Moment hierarchy for a compass-type model on a six-coordinated trigonal net, K = (−1, −0.2)

Spins 1/2 with Pauli matrices σ = (X, Y, Z) sit on an infinite six-coordinated trigonal net. Its 3D cell has six sites (A1 to A6), and A2(0,−1,0) is A2 shifted by (0,−1,0) cells. Each cell's 18 bonds form two symmetry classes:
class 1, K₁ = −1: x-bonds A1–A2(0,−1,0), A1–A3(1,0,0), A2–A3(1,1,0), A4–A5, A4–A6, A5–A6; y-bonds A1–A2, A1–A3, A2–A3, A4–A5(−1,0,0), A4–A6(0,1,0), A5–A6(1,1,0) (making sheets)
class 2, K₂ = −0.2: z-bonds A1–A6(0,0,−1), A1–A6(1,1,0), A2–A5(0,1,0), A2–A5(0,0,−1), A3–A4, A3–A4(0,0,−1) (making chains)
H = Σ K σᵞᵢσᵞⱼ counts each bond once. Here γ is the bond's own axis. Bound the ground-state energy per site, e.

Bounds and proved ranges are rounded outwards (lower ends down, upper ends up). Gaps and percentages come from the printed numbers.

Let k₁, k₂ be the means of ⟨σᵞσᵞ⟩ over each class. Then e = −2k₁ − 0.2 k₂. A symmetry that permutes the bonds' axes permutes X, Y and Z with them, by a rotation that includes time reversal if the permutation is odd. Squares give a first bound. Products are symmetrized, so that anticommuting strings cancel, and a string outside H is bounded by ±1.
Call A1 site 0 and A2(0,−1,0), A3(1,0,0), A2, A3, A6(0,0,−1), A6(1,1,0) sites 1 to 6, with T₁ = X₀X₁+X₀X₂+Y₀Y₃+Y₀Y₄ and T₂ = Z₀Z₅+Z₀Z₆. For V = −2.58 + T₁ + 0.16 T₂,
  0 ≤ V² = 6.6564 − 5.16 T₁ − 0.8256 T₂ + T₁² + 0.32 T₁T₂ + 0.0256 T₂².
On average T₁ = 4k₁, T₂ = 2k₂, T₁² = 4 + 4k₁, T₁T₂ = 0 and T₂² ≤ 4, so −16.64 k₁ − 1.6512 k₂ ≥ −10.7588.
Multiplying by 0.1202 gives e ≥ −1.29321 + R, with the remainder R = 0.00013 k₁ − 0.00153 k₂ (rounded away from zero). Since k₁ ≥ −1 and k₂ ≤ 1, R ≥ −0.00166. So e ≥ −1.2949.

Any state bounds e from above. These repeat a unit along the given cell vectors, perhaps with commuting or disjoint gates on top, so that interval arithmetic can evaluate them on the infinite lattice.
optimized unit | repeated by | e ≤
six unentangled spins | (1,0,0) (0,1,0) (0,0,1) | −1 + 10⁻⁶
six spins with 18 commuting gates exp(−iθSᶻSᶻ), one a bond, in local axes | (1,0,0) (0,1,0) (0,0,1) | −1.1686
two 12-site clusters | (2,1,1) (1,2,0) (0,1,1) | −1.1511
two 12-site clusters joined by three 4-site and three 3-site gates | (2,1,1) (1,2,0) (0,1,1) | −1.1676

The matrix ⟨P†Q⟩ over any list of operators is positive semidefinite in every state. A ground state averaged over symmetries keeps its energy, so entries can be equated under translations and 12 point operations, and many vanish or coincide by spin symmetries and time reversal. Optimizing over the remaining entries, or moments, is a semidefinite program, whose dual certificate is verified in interval arithmetic. The list is centred on A1, with 1 included, and reach is the sum of an operator's sites' distances from the centre, in bonds. For example, with A1, A2(0,−1,0), A2, A6(0,0,−1) as sites 0 to 3, the matrix's real part includes
P \ Q | X₀ | X₁ | iY₀Z₃ | iZ₀Y₂
X₀ | 1 | k₁ | −k₂ | k₁
X₁ | k₁ | 1 | 0 | 0
iY₀Z₃ | −k₂ | 0 | 1 | 0
iZ₀Y₂ | k₁ | 0 | 0 | 1

rung | operators added (how many) | moments | e ≥ | relative gap to −1.1686 | uncertified k₁, k₂ | seconds
1 | X, Y, Z to reach 1 (21); H's own bond strings to reach 1 (6) | 3 | −1.2934 | 11% | 0.63, 0.13 | <0.1
2 | X, Y, Z to reach 4 (561); H's own bond strings to reach 6 (172) | 1008 | −1.2934 | 11% | 0.63, 0.13 | 1
3 | other Pauli strings on bonds to reach 6 (1376) | 1073 | −1.2871 | 10% | 0.64, 0.06 | 1
4 | products of spins two steps apart to reach 3 (603) | 1339 | −1.2766 | 9.2% | 0.63, 0.10 | 2
5 | three-spin products to reach 2 (405) | 1392 | −1.2322 | 5.4% | 0.61, 0.08 | 3
6 | H's own bond strings to reach 8 (426); other Pauli strings on bonds to reach 8 (3408); three-spin products to reach 4 (1647) | 4309 | −1.2171 | 4.2% | 0.60, 0.08 | 63
Three-spin products live on connected triples.

Starting from rung 5's −1.2322, each group of operators is either dropped or extended by one shell, and the extensions' gains were used to choose rung 6:
operators | e ≥ if dropped | next reach (how many) | moments | e ≥ if extended
X, Y, Z | −1.2324 | not run | – | –
H's own bond strings | −1.2371 | 7 (326) | 2458 | −1.2263
other Pauli strings on bonds | −1.2324 | 7 (2608) | 1455 | −1.2318
products of spins two steps apart | −1.2322 | 4 (1773) | 1705 | −1.2320
three-spin products | −1.2766 | 3 (1107) | 1429 | −1.2240
Dropping three-spin products costs most, 0.0444 or 70% of that rung's gap. Of the extensions that were run, that of three-spin products gains most, 0.0082 or 13% of that rung's gap. Adding other Pauli strings on bonds gained 0.0063 at first, but only 0.0002 of that is lost by dropping them now.

Rung 6 raises the −1.2949 worked out above to −1.2171, with a separate certificate that isn't printed. So −1.2171 ≤ e ≤ −1.1686, which is 0.1686 to 0.2171 below the unentangled state's −1. Minimizing and maximizing a mean under rung 5 and e ≤ −1.1686 bounds it too.
symmetry-averaged mean | rung 6, uncertified | best trial state | proved range
k₁ | 0.600 | 0.581 | 0.552 to 0.612
k₂ | 0.084 | 0.038 | −0.147 to 0.316

At other values of K₂, rung 5 and a state with commuting gates, its repeating unit and angles chosen afresh for each row, give these bounds, beside the rung's uncertified means:
K₂ | e ≥ | e ≤ | relative gap | k₁ | k₂
−0.8 | −1.3589 | −1.2256 | 11% | 0.54 | 0.35
−0.6 | −1.2988 | −1.1989 | 8.3% | 0.57 | 0.25
−0.4 | −1.2571 | −1.1799 | 6.5% | 0.60 | 0.17
0 | −1.2235 | −1.1648 | 5.0% | 0.61 | 0.00
0.2 | −1.2322 | −1.1686 | 5.4% | 0.61 | −0.08
0.6 | −1.2988 | −1.1989 | 8.3% | 0.57 | −0.25